Temple and Schur bounds for V₄ as a centred triangle

Sites 1, 3, 4 are V³⁺ (s = 1); site 2 is V⁴⁺ (s = 1/2). H = Σ J Sᵢ·Sⱼ over 6 bonds (model values, cm⁻¹):
J = 60 on 2–3, 2–4
J = 40 on 1–2
J = −10 on 1–3, 1–4, 3–4
Bound E(S), the lowest energy of total spin S, and find the ground state's spin.

Bounds are rounded outwards (lower ones down, upper ones up), and the squared elements w and the terms of Schur's sum are rounded up. Errors and differences come from the printed numbers.

With S(…) summing spins, H is H₀ = −10 S₁·S₄ − 10 S(1,4)·S₃ + 60 S(1,3,4)·S₂ plus V = −20 S₁·S₂. If S(1,4) and S(1,3,4) have spins a and b, H₀ has Kambe's levels ε = −35 b(b+1) + 30 S(S+1) + 7.5. Also −20 S₁·S₂ ≥ −20×1×(1/2) = −10.

By Weyl, a sector's nth level is at least its nth ε − 10; ρ is this bound for n = 2. Its first Kambe state has ⟨H⟩ = η ≥ E, where each bond of V adds J × projection factors × the dot product of the groups it joins. V's squared elements w to other states follow from 6j symbols, and only nonzero ones are listed. Temple gives E ≥ η − Σw/(ρ − η) if η < ρ. The Schur complement gives E ≥ L if L < ρ and Σ w/(ε − 10 − L) ≤ η − L.

S = 5/2, 3 multiplets: (a, b) = (2, 3) at ε = −150, (1, 2) at 60, (2, 2) at 60.
  η = −150 − 20×(1/3)×(−2) = −410/3, between −136.6667 and −136.6666, and ρ = 50.
  To (1, 2) at 60: w = 20²×7/24 < 116.7
  To (2, 2) at 60: w = 20²×7/72 < 38.89
  Temple: E ≥ −136.6667 − 155.59/186.6666 ≥ −137.501.
  Schur: L = −137.497 works, as 116.7/187.497 + 38.89/187.497 ≤ 0.6225 + 0.2075 = 0.83 ≤ 0.8303.

S = 3/2, 5 multiplets: (a, b) = (1, 2) at ε = −90, (2, 2) at −90, (0, 1) at 50, (1, 1) at 50, …
  η = −90 − 20×(1/4)×(−3/2) = −82.5. The lowest ε is degenerate, so Weyl's E ≥ −100 stands.

Diagonalization certifies −137.4680 ≤ E(5/2) ≤ −137.4679. Errors from that upper end, relative to η − E ≈ −136.6666 + 137.4679 = 0.8013, with Schur and Ritz keeping the lowest Kambe states exactly:
  Weyl: ≥ −160 (2812%)
  Temple: ≥ −137.501 (4.1%)
  1 state: ≥ −137.497 (3.6%), ≤ −136.6666 (100%)

For other spins Weyl gives E(1/2) ≥ −50 from (0, 1), E(7/2) ≥ 50 from (2, 3). So S = 5/2 is lowest, by between −100 + 137.4679 = 37.4679 and −82.5 + 137.468 = 54.968 cm⁻¹.